Four electrons on a sphere

Four electrons move on a continuous sphere of radius R = 1.5 bohr. In units of R and ħ²/mR², and with angular momenta l, H = Σ½lᵢ² + ΣV over six pairs, with V = 1.5/r along the chord r. E is the lowest level of symmetry ¹Dᵉ.

Bounds are rounded outwards (lower ones down, upper ones up); a tiny safety margin can shift even round values. Gaps come from the printed numbers.

Shells l = 0, 1, 2, 3, … have energies 0, 1, 3, 6, … This symmetry first occurs in the configuration s²p², and has 1, 1, 3, 1, 1, 6, 4, … multiplets at kinetic energies 2, 4, 5, 6, 7, 8, 9, … So r ≤ 2 gives E ≥ 2 + 6 × 0.75 = 6.5.

In Legendre polynomials 1/r = ΣPₖ and r = 4/3 − (4/5)P₁ − (4/21)P₂ − … By exchange symmetry and angular momentum J, that state and the first of some other symmetries have these numbers of pairs.
pair | J | ⟨1/r⟩ = ⟨P₀⟩ + ⟨P₁⟩ + … | ⟨r⟩ | ¹Dᵉ | ³Pᵉ | ¹Sᵉ | ³D°
s², symmetric | 0 | 1 | 4/3 | 1 | 1 | 1 | 0
sp, antisymmetric | 1 | 1 − 1/3 = 2/3 | 8/5 | 3 | 3 | 3 | 5/2
sp, symmetric | 1 | 1 + 1/3 = 4/3 | 16/15 | 1 | 1 | 1 | 1/2
p², antisymmetric | 1 | 1 + 0 − 1/5 = 4/5 | 48/35 | 0 | 1 | 0 | 3/2
p², symmetric | 0 | 1 + 0 + 2/5 = 7/5 | 44/35 | 0 | 0 | 1 | 0
p², symmetric | 2 | 1 + 0 + 1/25 = 26/25 | 232/175 | 1 | 0 | 0 | 3/2
For ¹Dᵉ, first order is 2 + 1.5 × (1.00000 + 2.00000 + 1.33333 + 1.04000), so E ≤ 10.061. Bazley's V ≥ Π(ΠV⁻¹Π)⁻¹Π, with Π projecting on this configuration, puts 1/⟨r⟩ for ⟨1/r⟩, giving 2 + 1.5 × (0.75000 + 1.87500 + 0.93750 + 0.75431) ≈ 8.475, but the untouched levels start at 4, so only that much is proved.

Projecting V + c on all products under a kinetic cut leaves the others above cut − 6c. For example 1/(V + 3.1) ≈ 0.228 − 0.0509P₁ − 0.0327P₂ − 0.0229P₃ − … Against Rayleigh–Ritz there, relative to the Coulomb shift 7.35:
cut | multiplets | c | lower | upper | gap | time
5 | 2 | 0 | 5.000 | 9.961 | 67% | 9 ms
8 | 7 | 0 | 8.000 | 9.538 | 21% | 40 ms
10 | 17 | 0.1 | 9.099 | 9.456 | 4.9% | 0.098 s
14 | 40 | 0.7 | 9.195 | 9.388 | 2.6% | 0.22 s
20 | 90 | 1.7 | 9.239 | 9.366 | 1.7% | 0.66 s
28 | 226 | 3.1 | 9.267 | 9.352 | 1.2% | 4.5 s
At the last cut c = 0 would give 9.239. Altogether 9.267 ≤ E ≤ 9.352. In the trial state's main configurations, the projected (and trial) state has weight 0.898 (0.877) in s²p², 0.049 (0.055) in sp²d, 0.025 (0.029) in p⁴, 0.008 (0.010) in s²d² and 0.008 (0.010) in s²pf, and its pairs average P₁ ≈ −0.180 (−0.183), P₂ ≈ −0.035 (−0.042) and P₃ ≈ −0.007 (−0.009).

The same method encloses those other symmetries' lowest levels.
symmetry | first in | first order | lowest level | against E
³Pᵉ | s²p² | 2 + 1.5 × (1.00000 + 2.00000 + 1.33333 + 0.80000) ≈ 9.700 | [9.045, 9.132] | 0.135 to 0.307 below
¹Sᵉ | s²p² | 2 + 1.5 × (1.00000 + 2.00000 + 1.33333 + 1.40000) ≈ 10.600 | [9.54, 9.69] | 0.188 to 0.423 above
³D° | sp³ | 3 + 1.5 × (1.66667 + 0.66667 + 1.20000 + 1.56000) ≈ 10.640 | [9.950, 10.016] | 0.598 to 0.749 above